Proving Temple's hypothesis for ¹Σ⁺, ³Σ⁺ and ³Π in LiHe₂⁵⁺ (line with spacings R and 3R/2, R = 1 bohr)

Two electrons move in the continuum around fixed nuclei: Li, He(1) and He(2) lie on a line in that order, with spacings R and 3R/2, where R = 1. In atomic units Ĥ = h₁ + h₂ + 1/r₁₂, with h = −∇²/2 − 3/r_Li − 2/r_He(1) − 2/r_He(2). Energies omit the nuclear repulsion, 6/1 + 4/1.5 + 6/2.5 ≈ 11.067. The point group is C∞v, of whose rotations about the z axis only multiples of 45° are used to sort the states. In each of the sectors ¹Σ⁺ (totally symmetric), ³Σ⁺ and ³Π (transforming like x), the levels are E₀ ≤ E₁ ≤ …, with each multiplet counted once. How much repulsion must a bound on E₁ keep for Temple's inequality to bound E₀?

Bounds are rounded outwards (lower ones and ρ down, upper ones up). Gaps and widths come from the printed numbers, and the gaps are rounded up.

For a normalized ψ of K symmetrized correlated Gaussians, λ = ⟨Ĥ⟩ is an upper bound and r = (Ĥ − λ)ψ is the residual. If λ < ρ ≤ E₁, then (Ĥ − E₀)(Ĥ − ρ) ≥ 0, which gives Temple's E₀ ≥ λ − ‖r‖²/(ρ − λ). Even with half its kinetic energy, h is certified to stay above −13.4. So with T the electrons' kinetic energy and any s > 0, Ĥ + c ≥ (T + s)/2 for c = 26.8 + s/2. Dividing the product by Ĥ + c discounts the residual's short wavelengths, and gives the weighted bound E₀ ≥ λ − μ(ρ + c)/(ρ − λ) for a certified μ ≥ 2⟨r|(T + s)⁻¹|r⟩. Both norms are rounded up far enough to cover the rounding of λ.

The states of h below −1.1 are counted by the eigenvalues above 1 of its Birman–Schwinger kernel. Expanding that in 1950 Sturmians, with a bound on the rest, shows that eigenvalue number 32 is at most 0.985, so there are only 31: 11×σ + 6×π + 3×δ + φ. Gaussian orbitals |i⟩ approximate those, and 2×π + 3×σ more, marked °, allow for correlation. Bounds on their residuals prove h ≥ Σ eᵢ|i⟩⟨i| − 1.1(1 − P), where P projects on all 38. These are the main ones used below, with their radius about the centre of charge, their mean inverse distance from each kind of centre (which shows where they sit) and their e:

orbital | √⟨r²⟩ | ⟨1/r_Li⟩ | ⟨1/r_He(1)⟩ | ⟨1/r_He(2)⟩ | e
1σ | 1.00 | 2.71 | 1.33 | 0.45 | −7.541
2σ | 0.968 | 1.27 | 1.84 | 0.83 | −5.444
3σ | 1.54 | 0.63 | 0.97 | 1.90 | −4.301
1π | 1.38 | 0.88 | 0.91 | 0.50 | −3.490
4σ | 1.9 | 0.82 | 0.68 | 0.44 | −2.870
2π | 1.9 | 0.61 | 0.63 | 0.65 | −2.517
6σ | 2.1 | 0.69 | 0.72 | 0.79 | −2.085
3π | 2.7 | 0.49 | 0.54 | 0.38 | −1.884
4π | 2.6 | 0.48 | 0.46 | 0.50 | −1.657
5π | 3.5 | 0.37 | 0.37 | 0.36 | −1.421
10σ | 4.0 | 0.37 | 0.38 | 0.40 | −1.225
7π° | 2.1 | 1.39 | 0.79 | 0.41 | −0.726
14σ° | 2.2 | 1.62 | 1.25 | 1.02 | −0.253

Without repulsion a configuration has its bare energy, the sum of its e. A state with an electron outside P is only known to lie above −7.541 − 1.1 = −8.641, a ceiling on every bound from these orbitals. Bazley's projection restores part of the repulsion: by Cauchy–Schwarz, 1/r₁₂ is at least the operator that is (Q r₁₂ Q)⁻¹ on a set Q of configurations and 0 elsewhere, so that replacement lowers every level. A bound is set either by an eigenvalue of the matrix inside Q or by something left outside. Q starts from the lowest two configurations. Each later step adds the lowest one outside if that holds the bound down, and otherwise the one that gains most at that step. The first few give a certificate: with their bare energies D on a diagonal and a rounded matrix M ≥ Q r₁₂ Q, completing squares in D + M⁻¹ − x leaves as many negative ones as there are eigenvalues below x. That is done with the exact M⁻¹ and shown rounded, without terms under 0.0005, and rounding M and x can leave it a little below the table's row for the same configurations. The conclusions use each table's last row, and not these short certificates. Each table also shows how far below λ the two bounds on E₀ fall with that ρ, rounded up.

¹Σ⁺ has 14·15/2 (σ⊗σ) + 8·9/2 (π⊗π) + 3·4/2 (δ⊗δ) + 1·2/2 (φ⊗φ) = 148 configurations. With K = 256 (51 s), λ = −13.5138744, ‖r‖² = 0.384, s = 5, c = 29.3 and μ = 5.38×10⁻⁶.

added to Q | its bare energy | ρ set by | ρ | ρ − λ | Temple gap | weighted gap
nothing |  | 1σ 2σ | −12.985 | 0.5288744 | 0.727 | 0.0001660
(1σ)² | −7.541 − 7.541 = −15.082 | 1σ 2σ | −12.985 | 0.5288744 | 0.727 | 0.0001660
1σ 2σ | −7.541 − 5.444 = −12.985 | Q's matrix | −12.045 | 1.4688744 | 0.262 | 0.0000632
1σ 3σ | −7.541 − 4.301 = −11.842 | Q's matrix | −12.018 | 1.4958744 | 0.257 | 0.0000622
1σ 6σ | −7.541 − 2.085 = −9.626 | Q's matrix | −12.009 | 1.5048744 | 0.256 | 0.0000619
1σ 14σ° | −7.541 − 0.253 = −7.794 | Q's matrix | −12.002 | 1.5118744 | 0.254 | 0.0000616
1σ 10σ | −7.541 − 1.225 = −8.766 | Q's matrix | −11.995 | 1.5188744 | 0.253 | 0.0000613
all 148 |  | Q's matrix | −11.940 | 1.5738744 | 0.244 | 0.0000594

Dropping the repulsion already gives ρ > λ. For the first three, with x = −12.019:

rows of M | rows of M⁻¹, to four decimals | diagonal of D + M⁻¹ − x
0.794  −0.180  0.018 | 1.3098  0.2263  0.0422 | −1.7532
−0.180  1.134  −0.494 | 0.2263  1.0220  0.2394 | 0.0560
0.018  −0.494  2.092 | 0.0422  0.2394  0.5342 | 0.7112

The quadratic form is about −1.753(v₁ − 0.129v₂ − 0.024v₃)² + 0.712(v₃ + 0.344v₂)² + 0.0011v₂². Outside Q nothing is below (2σ)² at −10.888, so E₁ ≥ −12.019, against the table's −12.018.

³Σ⁺ has 14·13/2 (σ⊗σ) + 8·7/2 (π⊗π) + 3·2/2 (δ⊗δ) = 122 configurations. With K = 256 (49 s), λ = −12.191162, ‖r‖² = 0.397, s = 5, c = 29.3 and μ = 1.03×10⁻⁵.

added to Q | its bare energy | ρ set by | ρ | ρ − λ | Temple gap | weighted gap
nothing |  | 1σ 3σ | −11.842 | 0.349162 | 1.14 | 0.000515
1σ 2σ | −7.541 − 5.444 = −12.985 | 1σ 3σ | −11.842 | 0.349162 | 1.14 | 0.000515
1σ 3σ | −7.541 − 4.301 = −11.842 | Q's matrix | −11.330 | 0.861162 | 0.462 | 0.000215
1σ 6σ | −7.541 − 2.085 = −9.626 | Q's matrix | −11.315 | 0.876162 | 0.454 | 0.000212
2σ 3σ | −5.444 − 4.301 = −9.745 | Q's matrix | −11.311 | 0.880162 | 0.452 | 0.000211
1σ 14σ° | −7.541 − 0.253 = −7.794 | Q's matrix | −11.307 | 0.884162 | 0.450 | 0.000210
1σ 10σ | −7.541 − 1.225 = −8.766 | Q's matrix | −11.302 | 0.889162 | 0.447 | 0.000209
all 122 |  | Q's matrix | −11.280 | 0.911162 | 0.436 | 0.000204

Dropping the repulsion already gives ρ > λ. For the first three, with x = −11.316:

rows of M | rows of M⁻¹, to four decimals | diagonal of D + M⁻¹ − x
1.422  −0.389  −0.088 | 0.7459  0.1444  0.0517 | −0.9231
−0.389  2.139  −0.361 | 0.1444  0.5083  0.0861 | −0.0177
−0.088  −0.361  2.279 | 0.0517  0.0861  0.4544 | 2.1444

The quadratic form is about 2.144(v₃ + 0.024v₁ + 0.040v₂)² − 0.924(v₁ − 0.154v₂)² + 0.0007v₂². Outside Q nothing is below 1σ 4σ at −10.411, so E₁ ≥ −11.316, against the table's −11.315.

³Π has 14·8 (σ⊗π) + 8·3 (π⊗δ) + 3·1 (δ⊗φ) = 139 configurations. With K = 256 (70 s), λ = −10.26514, ‖r‖² = 0.326, s = 5, c = 29.3 and μ = 4.57×10⁻⁵. This ψ also reaches ³Φ, which Bazley's bound puts above −8.641.

added to Q | its bare energy | ρ set by | ρ | ρ − λ | Temple gap | weighted gap
nothing |  | 1σ 2π | −10.058 | 0.20714 | 1.58 | 0.00425
1σ 1π | −7.541 − 3.490 = −11.031 | 1σ 2π | −10.058 | 0.20714 | 1.58 | 0.00425
1σ 2π | −7.541 − 2.517 = −10.058 | Q's matrix | −9.561 | 0.70414 | 0.463 | 0.00129
1σ 5π | −7.541 − 1.421 = −8.962 | Q's matrix | −9.552 | 0.71314 | 0.458 | 0.00127
1σ 7π° | −7.541 − 0.726 = −8.267 | Q's matrix | −9.542 | 0.72314 | 0.451 | 0.00125
1σ 4π | −7.541 − 1.657 = −9.198 | Q's matrix | −9.532 | 0.73314 | 0.445 | 0.00124
2σ 4π | −5.444 − 1.657 = −7.101 | Q's matrix | −9.530 | 0.73514 | 0.444 | 0.00123
all 139 |  | Q's matrix | −9.517 | 0.74814 | 0.436 | 0.00121

Dropping the repulsion already gives ρ > λ. For the first three, with x = −9.553:

rows of M | rows of M⁻¹, to four decimals | diagonal of D + M⁻¹ − x
1.474  −0.267  −0.067 | 0.6964  0.0933  0.0244 | −0.7816
−0.267  2.100  −0.409 | 0.0933  0.4999  0.0607 | −0.0051
−0.067  −0.409  3.473 | 0.0244  0.0607  0.2956 | 0.8866

The quadratic form is about 0.887(v₃ + 0.028v₁ + 0.068v₂)² − 0.782(v₁ − 0.117v₂)² + 0.0015v₂². Outside Q nothing is below 1σ 3π at −9.425, so E₁ ≥ −9.553, against the table's −9.552.

Below, E₀ is enclosed by λ and the smallest gap. Separate Ritz calculations bound E₁ from above. The width of E₀'s enclosure is given relative to the ionization energy (the ion's ground energy, from a separate trial function, less this level's upper bound: −7.530 + 13.513 = 5.983 for ¹Σ⁺, −7.530 + 12.191 = 4.661 for ³Σ⁺, −7.530 + 10.265 = 2.735 for ³Π).

sector | leading configurations of E₀ → E₁ (uncertified) | E₀ | width | E₁ | E₁ − E₀
¹Σ⁺ | (1σ)² (95%) → 1σ 2σ (73%) | [−13.5139338, −13.5138744] | 0.00099% | [−11.94, −11.857] | [1.573, 1.657]
³Σ⁺ | 1σ 2σ (96%) → 1σ 3σ (96%) | [−12.191366, −12.191162] | 0.0044% | [−11.28, −11.247] | [0.911, 0.945]
³Π | 1σ 1π (96%) → 1σ 2π (93%) | [−10.26635, −10.26514] | 0.044% | [−9.517, −9.488] | [0.748, 0.779]

The lowest triplet is ³Σ⁺, as the same methods give ³Π ≥ −10.26635, ³Δ ≥ −9.139 and at least −8.641 in every other sector.